Ten quantum particles joined as a tree with seven leaves: bounds from springs

Ten distinguishable particles of mass 1, except that numbers 9 and 10 have mass 4, move in the one-dimensional continuum at zero total momentum. They are bonded along 1–2, 1–3, 1–4, 1–5, 2–6, 2–9, 2–10, 6–7, 6–8, and H = Σpᵢ²/2mᵢ + Σ_bonds v(r), with ħ = 1. Bound the ground-state energy E for v = √r and v = r^(3/2).

Bounds are rounded outwards (lower ones down, upper ones up), and the constants in their formulas in the safe direction. Percentages come from the printed numbers.

If the kinetic energy is at least Σap², with each p conjugate to its bond, then E is at least the sum of the lowest levels e(a) of ap² + v. The naive split divides each particle's 1/2m equally among its bonds. Any springs kr²/2 on the bonds give a split that wastes nothing: if their ground state has ⟨r²⟩ = (1/2)D on a bond, then a = kD²/2 and p = Σₗ⟨rₗ·r⟩pₗ/⟨r²⟩ (optimized Hall–Post). In the tables D, a and e are rounded down in turn, and sums count each bond of a row. For k = 1 the normal modes' z = ω² solve (4z − 1)(z − 1)³(4z⁵ − 53z⁴ + 235z³ − 382z² + 146z − 16) = 0, and are 0.219, 0.250, 0.263, 1, 1, 1, 2.92, 4.24, 5.60, so Σω = ΣD ≈ 10.62.
bonds | naive a | D | a
1–2 | 1/8 + 1/8 = 1/4 | 1.112500 | 0.618828
1–3, 1–4, 1–5 | 1/8 + 1/2 = 5/8 | 1.302029 | 0.847639
2–6 | 1/8 + 1/6 = 7/24 | 1.153923 | 0.665769
2–9, 2–10 | 1/8 + 1/8 = 1/4 | 0.898769 | 0.403892
6–7, 6–8 | 1/6 + 1/2 = 2/3 | 1.323454 | 0.875765

For v = √r, scaling gives e(a) ≥ 1.05961 a^(1/5). The best springs obey k ∝ 1/D^(3/4), solved by iteration (0.1 s) and rounded.
bond | naive e | e at k = 1 | tuned k | D | a | e
1–2 | 0.8030 | 0.96263 | 0.79 | 1.25072 | 0.61789 | 0.96233
1–3 (×3) | 0.9645 | 1.02515 | 0.66 | 1.59708 | 0.84171 | 1.02371
2–6 | 0.8281 | 0.97681 | 0.76 | 1.31747 | 0.65957 | 0.97498
2–9 (×2) | 0.8030 | 0.88389 | 1 | 0.91291 | 0.41670 | 0.88942
6–7 (×2) | 0.9770 | 1.03186 | 0.64 | 1.64720 | 0.86824 | 1.03008
Summing over bonds gives E ≥ 8.0846 (naive), 8.84639 (k = 1) and 8.84744 (tuned k). Parabolas α + 0.845 kr²/2 that touch v lie above it, so envelope theory gives Σα + (1/2)Σω ≤ 6.2613 + 4.5430 × √0.845, and E ≤ 10.4375. A Gaussian with variances sD has ⟨H⟩ ≤ 1.1358/s + 7.9934 s^(1/4), so E ≤ 8.9242 at s = 0.636. Write it as exp(−ρ²/4s). Any function of this hyperradius ρ sees at most −0.50480∇² + 4.7139 √ρ in 9 dimensions, the operator that reproduces those terms, so E ≤ 8.9086. On a tree, a product of two-body ground states has no cross terms, so E ≤ 7 e(1) + 2 e(5/8) ≤ 9.3465, as e(1) ≤ 1.05962.
Thus 8.84744 ≤ E ≤ 8.9086. Relative to the best upper bound, the three splits fall short by 9.2%, 0.70% and 0.69%, and the envelope misses by 17%. Tuning the springs closes 2% of the gap left at k = 1.

For v = r^(3/2), scaling gives e(a) ≥ 1.00118 a^(3/7). The best springs obey k ∝ 1/D^(1/4), solved by iteration (0.1 s) and rounded.
bond | naive e | e at k = 1 | tuned k | D | a | e
1–2 | 0.5526 | 0.815051 | 0.94 | 1.147037 | 0.618376 | 0.814796
1–3 (×3) | 0.8185 | 0.932707 | 0.9 | 1.371340 | 0.846258 | 0.932055
2–6 | 0.5904 | 0.840995 | 0.93 | 1.194433 | 0.663401 | 0.839712
2–9 (×2) | 0.5526 | 0.678841 | 1 | 0.902584 | 0.407328 | 0.681311
6–7 (×2) | 0.8414 | 0.945847 | 0.9 | 1.393901 | 0.874331 | 0.945183
Summing over bonds gives E ≥ 6.3865 (naive), 7.703543 (k = 1) and 7.703661 (tuned k). Parabolas α + 2 kr²/2 that touch v lie above it, so envelope theory gives Σα + (1/2)Σω ≤ 1.1925 + 5.1030 × √2, and E ≤ 8.4093. A Gaussian with variances sD has ⟨H⟩ ≤ 1.27574/s + 9.00491 s^(3/4), so E ≤ 7.7149 at s = 0.386. Functions of its hyperradius see at most −0.566996∇² + 1.76875 ρ^(3/2) in 9 dimensions, so E ≤ 7.7122. On a tree, a product of two-body ground states has no cross terms, so E ≤ 7 e(1) + 2 e(5/8) ≤ 8.6454, as e(1) ≤ 1.00119.
Thus 7.703661 ≤ E ≤ 7.7122. Relative to the best upper bound, the three splits fall short by 17%, 0.11% and 0.11%, and the envelope misses by 9.0%. Tuning the springs closes 1% of the gap left at k = 1.